Density-matrix bounds for NCl₂⁻ as its N–Cl bonds stretch, (4e, 4o)

The model geometry is C2v, with these bond lengths in Å: each N–Cl 1.83. Angle: Cl1–N–Cl2 106°. From there N–Cl1 and N–Cl2 are set to r = 1.6, 1.83, 2.2, 2.7, 3.1, 3.7 and 4.6 Å, the pieces moving rigidly. At each point H is the Coulomb Hamiltonian of 4 electrons in the 4 natural orbitals of a ¹A₁ CASSCF/cc-pVDZ solution, with 19 inner orbitals (9 a₁, 2 a₂, 2 b₁, 6 b₂) kept full. This finite model is defined by its integrals in double precision, and its lower bounds say nothing about the continuum.

Orbitals at 1.83 Å (C2v labels; main atomic weights):
1 (b₁): N 2pπ
2 (b₂): σ(N–Cl); Cl 3p 65%, N 2p 34%
3 (b₂): σ*(N–Cl); N 2p 63%, Cl 3p 32%
4 (a₁): σ*(N–Cl); N 2p 47%, Cl 3p 29%, non-valence 14%

E(r) is H's lowest singlet eigenvalue, in millihartree (mEh) from −973.362 hartree. The correlation energy will mean its depth below the restricted Hartree–Fock solution of H that is reached from Φ, the closed-shell determinant of these orbitals with most weight in that state. How do the lower bounds hold up along this path, and do MP2 or coupled cluster fall below them?

Energy bounds are rounded outwards (lower ones down, upper ones up), and MP2, CCSD and CCSD(T) energies towards E. The bounds' gaps, and the percentages that follow, come from the printed numbers, and are rounded up where marked ≤.

⟨H⟩ is linear in the one- and two-electron density matrices (the moments), so its minimum under conditions that every state obeys is a lower bound, here certified in interval arithmetic. The minimizing moments are called the optimum. With annihilators a, occupations n = a†a and their total N, ⟨B†B⟩ ≥ 0 for any linear combination B of monomials aa (D), a†a† (Q) or a†a (G). For aaa (T1) or a†aa (T2), the three-electron terms cancel in ⟨B†B + BB†⟩ ≥ 0. The moments are spin-invariant, and obey the sum rules ⟨X(N − 4)⟩ = ⟨XS_z⟩ = 0 for X = 1 or a†a.

Full CI gives the trial state Ψ (¹A₁), which is numerically exact, so the gaps below are the lower bounds' own slack.
r | natural occupations | weight of Φ | correlation energy | E ≤
1.6 Å | 1.99 1.99 0.01 0.01 | 0.99 | 16.2 | 30.147
1.83 Å | 1.98 1.98 0.02 0.01 | 0.98 | 18.1 | −18.101
2.2 Å | 1.95 1.90 0.10 0.06 | 0.92 | 27.0 | 9.241
2.7 Å | 1.71 1.43 0.57 0.29 | 0.61 | 74.6 | 63.461
3.1 Å | 1.42 1.17 0.83 0.58 | 0.42 | 123 | 80.393
3.7 Å | 1.15 1.05 0.95 0.85 | 0.30 | 176 | 87.435
4.6 Å | 1.02 1.02 0.98 0.98 | 0.26 | 213 | 89.486

Lower bounds, with each gap as a share of the correlation energy:
r | DQ | DQG | DQG+T1 | DQG+T1+T2
1.6 Å | 20.81 (58%) | 29.845 (1.9%) | 30.137 (0.062%) | 30.145 (≤ 0.013%)
1.83 Å | −28.96 (60%) | −18.759 (3.6%) | −18.129 (0.15%) | −18.105 (0.022%)
2.2 Å | −3.76 (48%) | 6.52 (10%) | 9.079 (0.60%) | 9.219 (0.081%)
2.7 Å | 49.97 (18%) | 61.42 (2.7%) | 63.041 (0.56%) | 63.455 (0.0080%)
3.1 Å | 72.30 (6.6%) | 79.317 (0.87%) | 80.270 (0.10%) | 80.385 (0.0065%)
3.7 Å | 79.41 (4.6%) | 87.069 (0.21%) | 87.419 (0.0091%) | 87.433 (≤ 0.0012%)
4.6 Å | 78.87 (5.0%) | 89.458 (0.013%) | 89.485 (≤ 0.00047%) | 89.485 (≤ 0.00047%)
mean seconds | 0.02 | 0.04 | 0.05 | 0.09

Next is the DQG optimum, uncertified. An eigenvalue is the least value of a condition's mean square over B with coefficients of norm 1 (– if above −10⁻⁵). At 2.7 Å, 3.1 Å, 3.7 Å and 4.6 Å another singlet is so close that the optimum may resemble a mixture of states.
r | DQG gap | largest difference from Ψ's occupations | T1 eigenvalue | T2 eigenvalue | gap closed by T1
1.6 Å | 0.302 | 0.0006 | −0.0016 | −0.0024 | 97%
1.83 Å | 0.658 | 0.0030 | −0.0029 | −0.0047 | 96%
2.2 Å | 2.721 | 0.026 | −0.013 | −0.024 | 94%
2.7 Å | 2.041 | 0.023 | −0.076 | −0.12 | 79%
3.1 Å | 1.076 | 0.027 | −0.12 | −0.20 | 89%
3.7 Å | 0.366 | 0.0022 | −0.14 | −0.27 | 96%
4.6 Å | 0.028 | 0.0006 | −0.21 | −0.35 | 96%

At 1.83 Å, Ψ has the leading weights |2200⟩ 0.982, |2020⟩ 0.0094, |0202⟩ 0.0063 (digits are occupations of that point's natural orbitals, in order). The DQG optimum violates T1, for example on orbitals 1 [N 2pπ], 2 [σ(N–Cl)] and 4 [σ*(N–Cl)]. Take B₁ = a₄↑a₂↓a₂↑ and B₂ = a₄↑a₁↓a₁↑ (braces are anticommutators).
rounded mean of | Ψ | DQG
{B₁†, B₁} = n₂↑n₂↓n₄↑ + (1−n₂↑)(1−n₂↓)(1−n₄↑) = 1 − n₂↑ − n₂↓ − n₄↑ + n₂↑n₂↓ + n₂↑n₄↑ + n₂↓n₄↑ | 0.0158 | 0.0126
{B₂†, B₂} = n₁↑n₁↓n₄↑ + (1−n₁↑)(1−n₁↓)(1−n₄↑) | 0.0026 | 0.0003
{B₁†, B₂} = [n₄↑ + (1−n₄↑)]a†₂↑a†₂↓a₁↓a₁↑ = a†₂↑a†₂↓a₁↓a₁↑ | 0.0064 | 0.0059
In the last column the cross term's size exceeds the Cauchy–Schwarz limit √(0.0126×0.0003) = 0.0019. For B = B₁ − 2B₂, ⟨B†B + BB†⟩ = 0.0126 + 4×0.0003 − 4×0.0059 = −0.0098, against 0.0006 in Ψ. Alone, this 2×2 block gives E ≥ −18.220, closing 82% of the gap.

At 2.2 Å, where the DQG gap is largest in mEh, Ψ has the leading weights |2200⟩ 0.924, |2020⟩ 0.045, |0202⟩ 0.024. The DQG optimum violates T1, for example on orbitals 1 [σ(N–Cl)] and 3, 4 [σ*(N–Cl)]. Take B₁ = a₃↓a₃↑a₁↑ and B₂ = a₄↓a₄↑a₁↑.
rounded mean of | Ψ | DQG
{B₁†, B₁} = n₁↑n₃↑n₃↓ + (1−n₁↑)(1−n₃↑)(1−n₃↓) = 1 − n₁↑ − n₃↑ − n₃↓ + n₁↑n₃↑ + n₁↑n₃↓ + n₃↑n₃↓ | 0.069 | 0.050
{B₂†, B₂} = n₁↑n₄↑n₄↓ + (1−n₁↑)(1−n₄↑)(1−n₄↓) | 0.004 | 0.000
{B₁†, B₂} = [n₁↑ + (1−n₁↑)]a†₃↑a†₃↓a₄↓a₄↑ = a†₃↑a†₃↓a₄↓a₄↑ | 0.017 | 0.020
For B = B₁ − 2B₂, the last column gives ⟨B†B + BB†⟩ = 0.050 + 4×0.000 − 4×0.020 = −0.030, against 0.017 in Ψ. Alone, this 2×2 block gives E ≥ 7.383, closing 32% of the gap.

MP2, CCSD (iterated from the CISD amplitudes) and CCSD(T) are floating-point values for the same H, on the restricted Hartree–Fock solution that Φ relaxes to.
r | HOMO–LUMO gap (hartree) | MP2 | CCSD | CCSD(T)
1.6 Å | 0.86 | 35.0 | 30.153 | 30.150
1.83 Å | 0.66 | −11.2 | −18.066 | −18.077
2.2 Å | 0.54 | 23.3 | 9.78 | 9.69
2.7 Å | 0.34 | 110.4 | 64.92 | 64.77
3.1 Å | 0.25 | 156.7 | 81.28 | 81.20
3.7 Å | 0.17 | 181.4 | 87.75 | 87.71
4.6 Å | 0.12 | 161.7 | 89.515 | 89.504
All the values shown lie above the upper bounds, and so above E.

One point's lower bound and another's upper bound enclose E(4.6 Å) − E(1.83 Å), which the trial energies put at 107.587.
conditions | at least | at most | width over that
DQG | 89.458 − (−18.101) = 107.559 | 89.486 − (−18.759) = 108.245 | 0.64%
DQG+T1 | 89.485 − (−18.101) = 107.586 | 89.486 − (−18.129) = 107.615 | 0.027%
DQG+T1+T2 | 89.485 − (−18.101) = 107.586 | 89.486 − (−18.105) = 107.591 | 0.0046%
DQ proves that 1.83 Å is the lowest of these points in this orbital space.